Choosing operators to bound an ionization energy: 7 electrons in 5 orbitals of the radical [CH2]OSC

The radical C₂H₅OS (SMILES [CH2]OSC, with its heavy atoms numbered from the left). Bond lengths in Å: C1–O 1.23. We keep 7 electrons in 5 atom-centred combinations of ROHF/6-31G* orbitals of the doublet, and freeze the other 34. They are 1 = s(S), 2 = p(C1), 3 = p(O), 4 = p′(O), 5 = p(S).

Let a_p and b_p remove an up and a down electron from orbital p, and E_pq = a_p†a_q + b_p†b_q. Then H = Σ h_pq E_pq + ½ Σ (pq|rs) (E_pq E_rs − δ_qr E_ps) is defined by these rounded integrals, with h_pq = h_qp and (pq|rs) = (qp|rs) = (rs|pq). Any others are set to zero. That can drop small repulsion integrals, apart from their mean field, which we add to h. With that and the rounding, this H is only a model of the active space. Energies are in millihartree.
h11 = −2629, h22 = −2043, h33 = −3276, h44 = −3193, h55 = −2225, h12 = −7, h13 = −24, h14 = 16, h15 = 220, h23 = −140, h24 = −6, h25 = 12, h34 = 17, h35 = 84, h45 = −59
(11|11) = 558, (11|22) = 182, (11|33) = 251, (11|44) = 239, (11|55) = 468, (22|22) = 618, (22|33) = 374, (22|44) = 367, (22|55) = 185, (33|33) = 831, (33|44) = 716, (33|55) = 283, (44|44) = 764, (44|55) = 270, (55|55) = 471
(13|13) = 2, (15|15) = 92, (23|23) = 7, (24|24) = 2, (34|34) = 40, (35|35) = 5, (45|45) = 4
(11|13) = 5, (11|14) = −3, (11|15) = −3, (11|23) = 2, (11|24) = −2, (11|25) = −3, (11|34) = −4, (11|45) = 2, (22|12) = −3, (22|13) = −6, (22|14) = 3, (22|15) = −28, (22|23) = −4, (22|25) = −4, (22|45) = −2, (33|13) = −20, (33|14) = 7, (33|15) = −57, (33|23) = −15, (33|35) = 6, (44|13) = −16, (44|14) = 8, (44|15) = −52, (44|23) = −12, (44|35) = 4, (55|12) = 2, (55|13) = 7, (55|14) = −6, (55|15) = −6, (55|24) = −2, (55|25) = −2, (55|34) = −5, (55|45) = 4
(15|25) = 3, (15|34) = 2, (15|35) = 8, (15|45) = −6

Let E₁ be the lowest energy of this finite-basis H for 7 electrons with total spin 1/2 (sector 1), and E₂ that for 6 electrons with total spin 0 (sector 2), in the same orbitals. To bound E₂ − E₁ we need both energies from both sides. ⟨H⟩ is linear in the moments γ_pq = ⟨E_pq⟩ and Γ(pq|rs) = ⟨E_pq E_rs⟩ − δ_qr γ_ps, the spin-free one- and two-electron reduced density matrices (RDMs). As H is real, we can take the state to be real, with γ_pq = γ_qp and Γ(pq|rs) = Γ(rs|pq) = Γ(qp|sr). Minimizing ⟨H⟩ over all values of the moments that meet a chosen set of necessary conditions is a semidefinite program, and gives a lower bound (the variational 2-RDM method, or bootstrap).

Our operators are the excitations E_pq, the triplet excitations M_pq = √6 b_p†a_q, the singlet pairs S_pq = b_q a_p + b_p a_q, the triplet pairs T_pq = √6 a_q a_p, the hole pairs S† and T†, and c_p = √2 a_p and c†. The square roots only clear fractions. Averaging a state over all directions of its spin leaves γ and Γ unchanged, so we always do so, for trial states too. Then γ and Γ determine the averages of our operators' products. Normal ordering gives
⟨S_pq†S_rs⟩ = Γ(pr|qs) + Γ(ps|qr)
⟨T_pq†T_rs⟩ = Γ(pr|qs) − Γ(ps|qr)
For holes, add 2δ_pq w_rs + 2δ_rs w_pq − δ_ps w_rq − δ_rq w_ps to each Γ(pq|rs), where w = δ − γ.

The N-representability conditions that we impose are:
- Sum rules, two for the number of electrons and one for the total spin: in sector 1, Σ γ_pp = 7, Σ_r Γ(pq|rr) = 6γ_pq and Σ Γ(pq|qp) = −12, and in sector 2, Σ γ_pp = 6, Σ_r Γ(pq|rr) = 5γ_pq and Σ_r Γ(pr|rq) = −γ_pq.
- Box bounds: 0 ≤ γ_pp ≤ 2, 0 ≤ Γ(pp|qq) ≤ 4, and any other γ is within ±1 and Γ within ±2.
- ⟨A†A⟩ ≥ 0 for each single operator A above.
- The square O†O has ⟨O†O⟩ ≥ 0 for every real combination O of the operators in a chosen basis, so that their moment matrix ⟨A†B⟩ is positive semidefinite. It has a block for each type of operator, and the constant 1 counts as type E. Complete blocks give the P (S, T), Q (S†, T†) and G (E, M) conditions.

This H is small enough to diagonalize, so we do that first. To make a trial state for each sector, we take the main kets of its exact lowest state, and optimize and round their amplitudes. Each trial state, which we don't normalize, gives an upper bound. In its kets, pq creates the singlet pair a_p†b_q† + a_q†b_p†, pp creates a_p†b_p†, and a lone p creates a_p†.
ψ₁ = 100|11 33 44 5⟩ + 93|11 23 44 5⟩ + 41|11 22 44 5⟩ + 35|11 33 44 2⟩ + 24|11 44 55 3⟩ + 20|11 44 55 2⟩ − 18|11 35 44 2⟩ − 16|11 33 55 4⟩ − 15|11 22 44 3⟩ − 14|11 23 55 4⟩ − 12|11 25 33 4⟩ − 8|12 33 44 5⟩ + 5|11 22 35 4⟩ − 5|11 22 55 4⟩ + 3|11 33 45 2⟩ − 3|12 44 55 3⟩ + 3|13 22 44 5⟩ + 3|15 33 44 2⟩ − 3|33 44 55 1⟩ − 2|11 22 33 5⟩ + 2|12 33 55 4⟩ + 2|22 44 55 1⟩ − 2|33 44 55 2⟩
Its energy is U₁ ≈ −11972.299, and its correlation energy, counted from the determinant of its most occupied natural orbitals, is 35. The orbitals hold 1.99, 0.76, 1.27, 1.97 and 1.01 electrons.

ψ₂ = 200|11 33 44⟩ + 146|11 23 44⟩ − 79|11 35 44⟩ + 62|11 33 45⟩ + 47|11 22 44⟩ + 40|11 23 45⟩ − 39|11 25 44⟩ + 23|11 24 33⟩ − 17|33 44 55⟩ − 14|23 44 55⟩ + 13|11 44 55⟩ + 11|15 33 44⟩ + 10|11 22 45⟩ + 10|11 34 55⟩ − 9|12 33 44⟩ + 8|11 25 34⟩ − 7|11 22 34⟩ + 6|11 25 33⟩ + 5|11 24 55⟩ + 5|11 33 55⟩ − 5|22 44 55⟩ + 3|11 23 55⟩ − 3|12 33 45⟩ − 3|13 25 44⟩ − 2|12 44 55⟩ + 2|13 22 44⟩ + 2|14 23 55⟩
Its energy is U₂ ≈ −11678.700, and its correlation energy, counted from the determinant of its most occupied natural orbitals, is 33. The orbitals hold 1.98, 0.50, 1.38, 1.87 and 0.27 electrons. We also solve each sector with complete blocks beforehand, and use those bounds and the exact energies to decide when to stop.

Each sector's gap is its U minus its lower bound, a gain is a rise of that bound, and the window on E₂ − E₁ is the sum of the two gaps. We use one basis for both sectors. We start from 76 operators, and add 2 by a quick search in sector 1 that, after each solve, takes the candidate with the highest estimated gain per operator. That gives this basis:
Complete blocks: E, M, S, T
Block S†: S11†, S55†
The bounds are then −11980.34 and −11685.71.

At each step we look for single operators or groups of up to three that would rule out either sector's minimizer, and shortlist them by cheap estimates that use the trial states. We try each candidate by solving both sectors again, and keep the one that narrows the window most per operator. Those that we show or work through are picked afterwards: the winner, the best for each sector alone, and a sample that favours the better ones. We give each with the lowest eigenvalue that its block would have at each sector's minimizer. It can gain only where that is negative. Choices are made before rounding, and ties or very near ties are broken arbitrarily. Gains, losses and computed bounds follow from the rounded gaps, so a very small gain or loss shows as zero. Moments, matrix entries, weights and other diagnostics are each rounded from unrounded values, so they can disagree in the last digits, or show as zero when small. Numbers are computed in floating point unless they are called proved. Proved bounds are rounded outwards, and their differences come from the printed numbers. By the minimizer we mean the optimal moments, taken near their analytic centre if they aren't unique.

The dual solution is a certificate: it writes ⟨H⟩ as the bound plus nonnegative terms, such as weighted squares. A term's slack is its value in ψ, so the slacks add up to the gap and show where the bound, or ψ, falls short. In a tight certificate, an operator's square can therefore have a large weight only if the operator nearly annihilates ψ. A certificate's split into squares isn't unique, so squares that we quote in different places can come from different splits.

Step 1. The gaps are 8.04 and 7.01. We try 20 candidates, and show 9.
Sector 1. Terms with most slack, taking at most one from each block: the square of E22 + 0.76 E33 + 0.6 E44 − 2.91 + … with weight 173 has 1.5; the square of M45 + 0.68 M11 − 0.59 M42 − 0.55 M35 + … with weight 8.5 has 0.9.
Sector 1. The off-diagonal moments that lower the minimizer's energy most, relative to ψ₁, are γ35 = −0.33 (−0.29 in ψ₁; coefficient 168 in ⟨H⟩, counting every term with this moment), γ45 = 0.18 (0.15 in ψ₁; coefficient −118 in ⟨H⟩), Γ(34|34) = −0.07 (0.00 in ψ₁; coefficient 40 in ⟨H⟩) and Γ(15|33) = 0.060 (0.039 in ψ₁; coefficient −114 in ⟨H⟩).
The minimizer in sector 1 has Γ(11|55) = 1.97 (2.00 in ψ₁). For A = S15† and B = S55†,
⟨A†A⟩ = 2 − γ11 − γ55 + Γ(11|55) + Γ(15|51) = 0
⟨A†B⟩ = −2γ15 + 2Γ(15|55) = −0.044, ⟨B†B⟩ = 4 − 4γ55 + 2Γ(55|55) = 0.22
So O = A + 0.2B has ⟨O†O⟩ = −0.0088, against 0.00024 in ψ₁.
add | eigenvalue in sector 1 | in sector 2 | gain in sector 1 | in sector 2
S12† | −0.00051 | −0.00093 | 0.01 | 0.01
S13† | −0.0049 | −0.0040 | 0.03 | 0.09
S14† | −0.000078 | −0.00051 | 0.00 | 0.01
S15† | −0.014 | −0.0085 | 0.85 | 0.30
S22† | −0.000030 | −0.000025 | 0.00 | 0.00
S33†, S35†, S44† | −0.11 | −0.042 | 1.88 | 0.75
S33†, S44† | −0.074 | −0.031 | 1.28 | 0.59
S44† | −0.018 | −0.022 | 0.07 | 0.10
T15†, T35† | −0.0053 | −0.011 | 0.58 | 0.70
We keep S15†, which puts a singlet pair into s(S) and p(S). To see why S15† and S55† go together, note that S15†|12 33 44 5⟩ = 0.5 S55†|11 33 44 2⟩ and S15†|15 33 44 2⟩ = −S55†|11 33 44 2⟩. In ψ₁, |12 33 44 5⟩, |15 33 44 2⟩ and |11 33 44 2⟩ have amplitudes −8, 3 and 35, so they cancel in S15† + 0.2 S55†. Its square averages to 0.00024 in ψ₁, against 0.0056 for S15† alone. The new certificate in sector 1 has S15† in the square of S15† + 0.24 S11† + 0.19 S55†, with weight 114.

Step 2. The gaps are 7.19 and 6.71. We try 19 candidates, and show 10.
Sector 1. Slack in each block or other part of the certificate, leaving out any that rounds to zero: single operators 0.3, E 3.6, M 2.0, S 1.0, S† 0.3.
The minimizer in sector 1 has Γ(11|55) = 1.981 (2.005 in ψ₁). For A = S15†, B = S55† and C = S23†,
⟨A†A⟩ = 2 − γ11 − γ55 + Γ(11|55) + Γ(15|51) = 0.00466
⟨A†B⟩ = −2γ15 + 2Γ(15|55) = −0.0304, ⟨B†B⟩ = 4 − 4γ55 + 2Γ(55|55) = 0.199
⟨A†C⟩ = Γ(12|53) + Γ(13|52) = −0.007, ⟨B†C⟩ = 2Γ(25|35) = −0.104, ⟨C†C⟩ = 2 − γ22 − γ33 + Γ(22|33) + Γ(23|32) = 1.18
So O = A + 0.16B + 0.02C has ⟨O†O⟩ = −0.00045, against 0.00089 in ψ₁.
add | eigenvalue 1 | eigenvalue 2 | gain 1 | gain 2
S13† | −0.015 | −0.0027 | 0.27 | 0.09
S23† | −0.00066 | −0.00053 | 0.04 | 0.02
S23†, S33†, S44† | −0.094 | −0.038 | 1.40 | 0.68
S25† | −0.0044 | −0.0041 | 0.11 | 0.37
S33† | −0.00083 | −0.0019 | 0.01 | 0.10
S33†, S35†, S44† | −0.10 | −0.036 | 1.98 | 1.25
S33†, S44† | −0.069 | −0.028 | 1.25 | 0.58
S35† | −0.018 | −0.0086 | 0.38 | 0.75
T15†, T25† | −0.0048 | −0.010 | 0.38 | 0.56
T15†, T35† | −0.0060 | −0.011 | 0.65 | 0.71
We keep S35†, which puts a singlet pair into p(O) and p(S). The new certificate in sector 2 has S35† in the square of S15† − 0.18 S11† + 0.09 S35† − 0.03 S55†, with weight 154, and its cross terms with S35† supply −28 of the coefficient −48 of γ13 in ⟨H⟩.

Step 3. The gaps are 6.81 and 5.96. We try 18 candidates, and show 8.
Sector 2. Terms with most slack: the square of E33 + 0.76 E44 + 0.48 E22 − 2.93 + … with weight 264 has 1.5; the square of S55 + 0.34 S35 + 0.29 S22 − 0.26 S45 + … with weight 61 has 0.7; the square of M33 + 0.82 M22 + 0.72 M44 + 0.6 M55 + … with weight 49 has 0.7.
The minimizer in sector 1 has Γ(34|34) = −0.063 (0.00 in ψ₁; coefficient 40 in ⟨H⟩), Γ(44|44) = 1.890 (1.94 in ψ₁), γ33 = 1.28, γ44 = 1.945 and Γ(33|33) = 0.65. For O = S44† + 0.5 S33†,
⟨O†O⟩ = [4 − 4γ44 + 2Γ(44|44)] + 0.25[4 − 4γ33 + 2Γ(33|33)] + 2Γ(34|34) = 0.000 + 0.045 − 0.126 = −0.081, against 0.049 in ψ₁.
add | eigenvalue 1 | eigenvalue 2 | gain 1 | gain 2
S23†, S33†, S44† | −0.11 | −0.050 | 1.82 | 0.58
S24† | −0.0061 | −0.0013 | 0.02 | 0.02
S33†, S44† | −0.090 | −0.033 | 1.60 | 0.50
S34† | −0.022 | −0.0081 | 0.19 | 0.05
S45† | −0.020 | −0.017 | 0.57 | 0.46
T12†, T23†, T35† | −0.040 | 0.016 | 0.88 | 0.00
T13†, T15†, T35† | −0.0070 | −0.014 | 0.65 | 0.86
T15†, T25† | −0.0057 | −0.0083 | 0.48 | 0.52
We keep S33† and S44†.

Step 4. The gaps are 5.21 and 5.46. We try 15 candidates, and show 7.
The minimizer in sector 2 has Γ(11|11) = 1.964 (1.979 in ψ₂) and Γ(13|14) = 0.013 (0.004 in ψ₂; coefficient 0 in ⟨H⟩). For A = S11†, B = S34† and C = S55†,
⟨A†A⟩ = 4 − 4γ11 + 2Γ(11|11) = 0.039
⟨A†B⟩ = 2Γ(13|14) = 0.025, ⟨B†B⟩ = 2 − γ33 − γ44 + Γ(33|44) + Γ(34|43) = 0.010
⟨A†C⟩ = 2Γ(15|15) = −0.33, ⟨B†C⟩ = 2Γ(35|45) = −0.07, ⟨C†C⟩ = 4 − 4γ55 + 2Γ(55|55) = 2.86
So O = A − 0.8B + 0.1C has ⟨O†O⟩ = −0.021, against 0.014 in ψ₂.
add | eigenvalue 1 | eigenvalue 2 | gain 1 | gain 2
S12† | −0.0075 | −0.0015 | 0.11 | 0.01
S23† | −0.023 | −0.011 | 0.22 | 0.08
S25† | −0.0031 | −0.014 | 0.02 | 0.17
S34† | −0.033 | −0.022 | 0.53 | 0.68
S45† | −0.015 | −0.016 | 0.50 | 0.52
T15†, T23† | −0.0053 | −0.0074 | 0.17 | 0.41
T15†, T35† | −0.0058 | −0.010 | 0.61 | 0.70
We keep S34†, which puts a singlet pair into p(O) and p′(O). Note that S34†|11 23 45⟩ = −S35†|11 23 44⟩ and S34†|11 25 34⟩ = 2 S35†|11 23 44⟩. In ψ₂, |11 23 45⟩, |11 25 34⟩ and |11 23 44⟩ have amplitudes 40, 8 and 146, so they cancel in S34† + 0.16 S35†. Its square averages to 0.0025 in ψ₂, against 0.017 for S34† alone. The new certificate in sector 2 has S34† in the square of S34† − 0.94 S11† + 0.28 S35† + 0.25 S15† + …, with weight 33, and its cross terms with S34† supply −18 of the coefficient −118 of γ45 in ⟨H⟩.

Step 5. The gaps are 4.68 and 4.78. We try 14 candidates, and show 9.
Sector 1. Slack by part: single operators 0.24, E 1.99, M 1.37, S 0.70, S† 0.38.
Sector 2. Slack by part: single operators 0.23, E 2.15, M 1.24, S 0.60, S† 0.54, T 0.02.
The minimizer in sector 1 has Γ(44|44) = 1.912 (1.939 in ψ₁). For A = S44†, B = S24† and C = S33†,
⟨A†A⟩ = 4 − 4γ44 + 2Γ(44|44) = 0.0047
⟨A†B⟩ = −2γ24 + 2Γ(24|44) = −0.0072, ⟨B†B⟩ = 2 − γ22 − γ44 + Γ(22|44) + Γ(24|42) = 0.016
⟨A†C⟩ = 2Γ(34|34) = −0.031, ⟨B†C⟩ = 2Γ(23|43) = −0.006, ⟨C†C⟩ = 4 − 4γ33 + 2Γ(33|33) = 0.21
So O = A + 0.4B + 0.2C has ⟨O†O⟩ = −0.0035, against 0.0088 in ψ₁.
add | eigenvalue 1 | eigenvalue 2 | gain 1 | gain 2
S12† | −0.0076 | −0.0040 | 0.12 | 0.07
S13† | −0.010 | −0.0079 | 0.07 | 0.33
S14† | −0.0078 | −0.0033 | 0.03 | 0.12
S22† | −0.019 | −0.0055 | 0.18 | 0.04
S24† | −0.011 | −0.0045 | 0.23 | 0.05
S25† | −0.0049 | −0.0085 | 0.03 | 0.10
S45† | −0.015 | −0.014 | 0.43 | 0.51
T15†, T35† | −0.0058 | −0.010 | 0.54 | 0.66
T35†, T45† | −0.018 | −0.0037 | 0.43 | 0.01
We keep S45†, which puts a singlet pair into p′(O) and p(S). Note that S45†|11 33 45⟩ = −S55†|11 33 44⟩. These kets have amplitudes 62 and 200 in ψ₂, so they cancel in S45† + 0.31 S55†. Its square averages to 0.018 in ψ₂, against 0.24 for S45† alone. The new certificate in sector 2 has S45† in the square of S11† − 0.92 S15† + 0.42 S45† + 0.24 S55† + 0.17 S44† + …, with weight 54, and its cross terms with S45† supply −38 of the coefficient −118 of γ45 in ⟨H⟩.

Step 6. The gaps are 4.25 and 4.27. We try 13 candidates, and show 7.
Sector 2. Terms with most slack: the square of E33 + 0.68 E44 + 0.57 E22 − 2.81 + … with weight 313 has 1.1; the square of S55 + 0.34 S35 − 0.24 S45 + 0.11 S22 + … with weight 61 has 0.5; the square of M33 + 0.83 M13 − 0.69 M32 + 0.58 M22 + … with weight 16 has 0.37.
The minimizer in sector 1 has Γ(11|55) = 1.984 (2.005 in ψ₁) and Γ(44|55) = 1.93 (1.96 in ψ₁). For A = T15† and B = T45†,
⟨A†A⟩ = 6 − 3γ11 − 3γ55 + Γ(11|55) − Γ(15|51) = 0
⟨A†B⟩ = −3γ14 + Γ(14|55) − Γ(15|54) = −0.015, ⟨B†B⟩ = 6 − 3γ44 − 3γ55 + Γ(44|55) − Γ(45|54) = 0.010
So O = A + 0.7B has ⟨O†O⟩ = −0.016, against 0.0002 in ψ₁.
add | eigenvalue 1 | eigenvalue 2 | gain 1 | gain 2
S12† | −0.0035 | −0.0051 | 0.07 | 0.08
S13† | −0.0082 | −0.0087 | 0.08 | 0.25
S23† | −0.028 | −0.015 | 0.24 | 0.26
S23†, S24†, S25† | −0.030 | −0.024 | 0.48 | 0.76
S24† | −0.0075 | −0.0040 | 0.10 | 0.04
T15†, T35† | −0.0050 | −0.0089 | 0.48 | 0.58
T15†, T45† | −0.011 | −0.0067 | 0.50 | 0.28
We keep T15† and T35†. Note that T15†|12 33 44⟩ = T35†|11 23 44⟩. These kets have amplitudes −9 and 146 in ψ₂, so they cancel in T15† + 0.062 T35†. Its square averages to 0.00015 in ψ₂, against 0.0053 for T15† alone. The new certificate in sector 2 has T35† in the square of T15† + 0.07 T35†, with weight 96, and its cross terms with T35† supply −39 of the coefficient −48 of γ13 in ⟨H⟩.

Step 7. The gaps are 3.77 and 3.69. We try 19 candidates, and show 7.
The minimizer in sector 2 has Γ(44|44) = 1.732 (1.745 in ψ₂) and Γ(34|34) = −0.014 (−0.007 in ψ₂; coefficient 40 in ⟨H⟩). For A = S44†, B = S33†, C = S23† and D = S35†,
⟨A†A⟩ = 4 − 4γ44 + 2Γ(44|44) = 0.005
⟨A†B⟩ = 2Γ(34|34) = −0.0270, ⟨B†B⟩ = 4 − 4γ33 + 2Γ(33|33) = 0.192
⟨A†C⟩ = 2Γ(24|34) = 0.019, ⟨B†C⟩ = −2γ23 + 2Γ(23|33) = −0.375, ⟨C†C⟩ = 2 − γ22 − γ33 + Γ(22|33) + Γ(23|32) = 0.97
⟨A†D⟩ = 2Γ(34|54) = −0.015, ⟨B†D⟩ = −2γ35 + 2Γ(33|35) = 0.237, ⟨C†D⟩ = −γ25 + Γ(23|35) + Γ(25|33) = −0.18, ⟨D†D⟩ = 2 − γ33 − γ55 + Γ(33|55) + Γ(35|53) = 0.70
So O = A + 0.9B + 0.3C − 0.2D has ⟨O†O⟩ = −0.022, against 0.0016 in ψ₂.
add | eigenvalue 1 | eigenvalue 2 | gain 1 | gain 2
S12† | −0.0031 | −0.0025 | 0.04 | 0.03
S22† | −0.014 | −0.010 | 0.12 | 0.15
S23† | −0.019 | −0.017 | 0.16 | 0.29
T12†, T24†, T34† | −0.0019 | −0.011 | 0.01 | 0.22
T23† | −0.022 | −0.00037 | 0.29 | 0.00
T24† | −0.000038 | −0.0052 | 0.00 | 0.05
T34† | −0.000032 | −0.00080 | 0.00 | 0.00
We keep S23†, which puts a singlet pair into p(C1) and p(O). Note that S33†|11 22 44⟩ = −S23†|11 23 44⟩. These kets have amplitudes 47 and 146 in ψ₂, so they cancel in S33† + 0.32 S23†. Its square averages to 0.058 in ψ₂, against 0.20 for S33† alone. The new certificate in sector 2 has S23† in the square of S33† − 0.35 S35† + 0.3 S23† − 0.21 S45† + …, with weight 28, and its cross terms with S23† supply 6.0 of the coefficient 24 of γ25 in ⟨H⟩.

Step 8. The gaps are 3.61 and 3.40. We try 18 candidates, and show 7.
The minimizer in sector 1 has γ22 = 0.777 (0.760 in ψ₁) and Γ(23|35) = −0.34 (−0.28 in ψ₁; coefficient 0 in ⟨H⟩). For A = T23† and B = T35†,
⟨A†A⟩ = 6 − 3γ22 − 3γ33 + Γ(22|33) − Γ(23|32) = 0.105
⟨A†B⟩ = 3γ25 + Γ(23|35) − Γ(25|33) = −0.320, ⟨B†B⟩ = 6 − 3γ33 − 3γ55 + Γ(33|55) − Γ(35|53) = 0.81
So O = A + 0.4B has ⟨O†O⟩ = −0.021, against 0.027 in ψ₁.
add | eigenvalue 1 | eigenvalue 2 | gain 1 | gain 2
S13† | −0.0040 | −0.0093 | 0.07 | 0.27
S14† | −0.0070 | −0.0023 | 0.02 | 0.06
S22†, S24†, S25† | −0.020 | −0.022 | 0.47 | 0.59
S24†, S25† | −0.013 | −0.015 | 0.18 | 0.48
T12†, T24†, T34† | −0.0013 | −0.010 | 0.01 | 0.21
T23† | −0.020 | 0 | 0.27 | 0.00
T45† | −0.0072 | −0.0038 | 0.08 | 0.02
We keep S22†, S24† and S25†. The operator S22† + 1.7 S23† puts an electron into the bonding combination of p(C1) and p(O), φ2 + 1.7φ3 (where φ_p is orbital p), which already holds 1.82 electrons. So its square averages to only 0.56 in ψ₂, against 2.1 for S22† alone. The new certificate in sector 2 has S22† in the square of S33† + 0.6 S23† − 0.41 S35† − 0.23 S25† + 0.18 S22† + …, with weight 41, and its cross terms with S22† supply 6.8 of the coefficient 24 of γ25 in ⟨H⟩.

Step 9. The gaps are 3.14 and 2.807. We try 15 candidates, and show 9.
Sector 1. Slack by part: E 1.33, M 0.87, S 0.55, S† 0.36, T† 0.03.
Sector 1. Terms with most slack: the square of E22 − 0.52 E55 + 0.43 E32 − 0.85 + … with weight 110 has 0.6; the square of M32 + 0.54 M22 − 0.31 M23 + 0.3 M43 + … with weight 51 has 0.6.
Sector 2. Terms with most slack: the square of E33 + 0.65 E44 + 0.35 E22 − 2.54 + … with weight 242 has 0.7; the square of S11† − 0.76 S15† + 0.37 S33† − 0.33 S35† + … with weight 70 has 0.29.
The minimizer in sector 2 has γ55 = 0.283 (0.271 in ψ₂). For A = T15†, B = T12† and C = T23†,
⟨A†A⟩ = 6 − 3γ11 − 3γ55 + Γ(11|55) − Γ(15|51) = 0.006
⟨A†B⟩ = −3γ25 + Γ(11|25) − Γ(12|51) = −0.004, ⟨B†B⟩ = 6 − 3γ11 − 3γ22 + Γ(11|22) − Γ(12|21) = 0.021
⟨A†C⟩ = Γ(12|53) − Γ(13|52) = 0.058, ⟨B†C⟩ = 3γ13 + Γ(12|23) − Γ(13|22) = 0.049, ⟨C†C⟩ = 6 − 3γ22 − 3γ33 + Γ(22|33) − Γ(23|32) = 0.42
So O = A + 0.5B − 0.2C has ⟨O†O⟩ = −0.0090, against 0.0074 in ψ₂.
add | eigenvalue 1 | eigenvalue 2 | gain 1 | gain 2
S12† | −0.0024 | −0.0019 | 0.02 | 0.021
S13† | −0.0028 | −0.0062 | 0.04 | 0.206
T12†, T23† | −0.012 | −0.0083 | 0.12 | 0.189
T13† | −0.00026 | −0.0011 | 0.00 | 0.043
T14† | −0.00032 | −0.00043 | 0.01 | 0.015
T23† | −0.011 | −0.0041 | 0.10 | 0.027
T23†, T24† | −0.015 | −0.014 | 0.28 | 0.069
T24† | −0.000001 | −0.0064 | 0.00 | 0.044
T34† | −0.000002 | −0.0038 | 0.00 | 0.029
We keep S13†, which puts a singlet pair into s(S) and p(O). Since S13† puts an electron into the nearly full s(S), it nearly annihilates ψ₂, and its square averages to only 0.0047 there. The new certificate in sector 2 has S13† in the square of S15† + 0.83 S11† − 0.59 S34† + 0.38 S13† − 0.38 S33† + …, with weight 49, and its cross terms with S13† supply −34 of the coefficient −48 of γ13 in ⟨H⟩.

Step 10. The gaps are 3.10 and 2.601. We try 14 candidates, and show 8.
The minimizer in sector 1 has Γ(23|35) = −0.34 (−0.28 in ψ₁; coefficient 0 in ⟨H⟩) and γ22 = 0.773 (0.760 in ψ₁). For A = T23†, B = T45† and C = T35†,
⟨A†A⟩ = 6 − 3γ22 − 3γ33 + Γ(22|33) − Γ(23|32) = 0.107
⟨A†B⟩ = Γ(24|35) − Γ(25|34) = −0.038, ⟨B†B⟩ = 6 − 3γ44 − 3γ55 + Γ(44|55) − Γ(45|54) = 0.020
⟨A†C⟩ = 3γ25 + Γ(23|35) − Γ(25|33) = −0.314, ⟨B†C⟩ = −3γ34 + Γ(34|55) − Γ(35|54) = 0.139, ⟨C†C⟩ = 6 − 3γ33 − 3γ55 + Γ(33|55) − Γ(35|53) = 0.82
So O = A − 0.8B + 0.5C has ⟨O†O⟩ = −0.040, against 0.024 in ψ₁.
add | eigenvalue 1 | eigenvalue 2 | gain 1 | gain 2
S14† | −0.0071 | −0.0049 | 0.05 | 0.143
T12† | −0.00031 | −0.0045 | 0.00 | 0.179
T12†, T23† | −0.012 | −0.0069 | 0.12 | 0.189
T23†, T24† | −0.015 | −0.010 | 0.27 | 0.061
T23†, T24†, T45† | −0.022 | −0.012 | 0.35 | 0.134
T23†, T45† | −0.021 | −0.0074 | 0.20 | 0.103
T34† | −0.000036 | −0.0025 | 0.00 | 0.020
T45† | −0.0043 | −0.0036 | 0.06 | 0.026
We keep S14†, which puts a singlet pair into s(S) and p′(O). Since S14† puts an electron into the nearly full s(S), it nearly annihilates ψ₂, and its square averages to only 0.0004 there. The new certificate in sector 2 has S14† in the square of S15† + 0.36 S44† − 0.33 S34† − 0.22 S14† + …, with weight 101, and its cross terms with S14† supply −14 of the coefficient −48 of γ13 in ⟨H⟩.

With 14 operators added, the gaps are 3.05 and 2.458. We stop here, because little is left to gain in this way. Complete blocks would leave 2.501 and 1.943.

The sum-of-squares certificate for the conditions that we chose, rounded to rational numbers and verified in exact arithmetic, proves E₁ ≥ −11975.35. These are some of its main squares:
weight | operator | slack
164 | E33 + 0.73 E44 − 0.42 E15 − 2.44 + … | 0.37
118 | E22 + 0.53 E32 − 0.37 E55 − 0.49 + … | 0.54
56 | M32 + 0.52 M22 + 0.28 M43 − 0.23 M23 + … | 0.52
24 | S22 − 0.39 S23 + 0.39 S25 − 0.31 S35 + … | 0.39

The sum-of-squares certificate for the conditions that we chose, rounded to rational numbers and verified in exact arithmetic, proves E₂ ≥ −11681.158. These are some of its main squares:
weight | operator | slack
287 | E33 + 0.57 E44 − 0.38 E32 − 2.28 + … | 0.64
105 | E22 + 0.69 E32 − 0.26 E45 − 0.91 + … | 0.25
55 | S22 − 0.44 S23 + 0.1 S33 − 0.04 S24 + … | 0.05
41 | M33 + 0.67 M22 − 0.35 M32 + 0.29 M43 + … | 0.15

With the trial states, we have proved −11975.35 ≤ E₁ ≤ −11972.29 and −11681.16 ≤ E₂ ≤ −11678.69, and so 291.13 ≤ E₂ − E₁ ≤ 296.66. In particular, sector 1 is the lower. This holds for this rounded H, and is not a bound for the real molecule. Our earlier diagonalization gave E₂ − E₁ ≈ 293.33.